TE gap above band 4 of a square photonic crystal of round holes, with plane group p4gm

Light in the plane of an infinite crystal obeys −∇·(∇H/ε) = (2πν)² H, for the field perpendicular to the plane, where ν is 1 over the vacuum wavelength. The cell is spanned by perpendicular vectors of length 1. With centres in fractional coordinates, ε = 1 in discs of radius 0.2 centred at (0.2, 0.7), (0.3, 0.2), (0.7, 0.8) and (0.8, 0.3); and ε = 12 elsewhere. Bound max ν₄(k) and min ν₅(k) over the Brillouin zone.

Bounds, including that on |k|, are rounded outwards (lower ones down, upper ones up). So are the percentages that bound gap/midgap, which come from the printed bounds on ν.

Wave vectors are listed in the reciprocal basis, so exp(2πi G·r) is periodic for integers G = (h, j), and |G|² = h² + j². The discs fill f = 4×π×0.2² ≈ 0.5027 of the cell. So 1/ε has mean 0.5441 and Fourier coefficients (11/12) × f F S, where F = 2J₁(x)/x at x = 2π|G| × radius, and S is the mean of exp(−2πi G·r) over the centres. These are the first few, with each entry calculated from unrounded values:

G | G² | x | F | S | coefficient
(1, 0) | 1 | 1.26 | 0.815 | 0 | 0
(1, 1) | 2 | 1.78 | 0.654 | −0.095 | −0.0288
(2, 0) | 4 | 2.51 | 0.393 | −0.809 | −0.1465
(2, 1) | 5 | 2.81 | 0.289 | 0.559 | 0.0745
(2, 2) | 8 | 3.55 | 0.064 | 0.655 | 0.0194
(3, 0) | 9 | 3.77 | 0.013 | 0 | 0
(3, 1) | 10 | 3.97 | −0.028 | 0.25 | −0.0032

Write [g] for a function's matrix in the kept plane waves. Ritz's method, with [1/ε], gives upper bounds. By Cauchy–Schwarz, multiplication by a positive g is at least the operator that is [1/g]⁻¹ on those waves and 0 on the rest. Apply that to g = 1/ε − 1/c, with a constant c > 12. The omitted waves then decouple and see ε = c. So replacing [1/ε] by 1/c + [1/g]⁻¹ gives lower bounds, so long as each omitted wave has |k + G|² ≥ cν².

Symmetry and time reversal leave 1/8 of the zone, a triangle with corners Γ = (0, 0), X = (1/2, 0) and M = (1/2, 1/2). There |k| ≤ 0.708, so c = (least omitted |G| − 0.708)²/0.66², rounded down, serves up to ν = 0.66. The usual inverse rule, [ε]⁻¹, is the limit c → ∞, which has no such guarantee. Where a coarse search puts the edges:

waves | next G² | c | ν₄ at Γ | ν₅ at Γ | ν₅ by the inverse rule | time
21 | 8 | 10.3 | ≤ 0.783, no lower bound | ≤ 0.789, no lower bound | 0.521 | 3 ms
61 | 20 | 32.5 | [0.450, 0.658] | [0.523, 0.669] | 0.541 | 9 ms
193 | 64 | 122 | [0.462, 0.512] | [0.540, 0.602] | 0.542 | 53 ms
593 | 193 | 399 | [0.463, 0.490] | [0.545, 0.576] | 0.545 | 0.7 s

With 593 waves, the symmetry points and corners have:

k | vacuum ν² | ν₄ | ν₅
Γ | 0, 1 (×4) | [0.463, 0.490] | [0.545, 0.576]
X | 1/4 (×2), 5/4 (×4) | [0.418, 0.441] | [0.588, 0.621]
M | 1/2 (×4), 5/2 (×8) | [0.320, 0.340] | [0.624, 0.655]

The quadratic form is convex in k. So on a triangle, the top Ritz value in the centre's four lowest states is greatest at a corner, and bounds ν₄ from above. Five triangles give ν₄ ≤ 0.508:

corners | its ν there
Γ, (1/4, 0), (1/8, 1/8) | 0.508, 0.497, 0.493
(1/8, 1/8), (1/4, 0), (1/4, 1/4) | 0.492, 0.498, 0.478
(1/4, 0), X, (1/4, 1/4) | 0.494, 0.476, 0.492
(1/4, 1/4), X, (1/2, 1/4) | 0.482, 0.482, 0.420
(1/4, 1/4), (1/2, 1/4), M | 0.484, 0.414, 0.367

For ν₅, take the lower-bound form, replace it by its tangent in k at the centre, and add a large penalty, of rank four, on its own four lowest states there. The least eigenvalue is then at most ν₅², and concave in k, so it's least at a corner. Five triangles give ν₅ ≥ 0.541:

corners | its ν there
Γ, (1/8, 0), (1/8, 1/8) | 0.541, 0.549, 0.553
(1/8, 0), (1/4, 0), (1/8, 1/8) | 0.549, 0.561, 0.553
(1/8, 1/8), (1/4, 0), (1/4, 1/4) | 0.554, 0.556, 0.578
(1/4, 0), X, (1/4, 1/4) | 0.559, 0.578, 0.573
(1/4, 1/4), X, M | 0.577, 0.558, 0.609

Now bisect the worst cell repeatedly, each half keeping its parent's bound if that is better.

triangles | max ν₄ ≤ | min ν₅ ≥ | gap/midgap ≥ | time
1 + 1 | 0.616 | 0.492 | not proved | 0.4 s
5 + 5 | 0.508 | 0.541 | 6.2% | 2.6 s
20 + 20 | 0.491 | 0.545 | 10.4% | 9.5 s

So 0.491 < ν < 0.545 has no TE mode. Conversely ν₄ ≥ 0.463 at Γ and ν₅ ≤ 0.576 there too, which encloses both edges and limits the ratio to 21.8%. Before rounding, the cutoff's uncertainty in those two levels makes up nearly all of the enclosures' combined width. Those two Ritz states hold 85% and 71% of their electric energy where ε = 12.

With 293 waves and other sizes:

radius | max ν₄ | min ν₅
0.17 | [0.410, 0.433] | [0.460, 0.494]
0.19 | [0.442, 0.471] | [0.512, 0.554]
0.21 | [0.488, 0.538] | [0.575, 0.630]
0.23 | [0.567, 0.719] | [0.654, 0.720]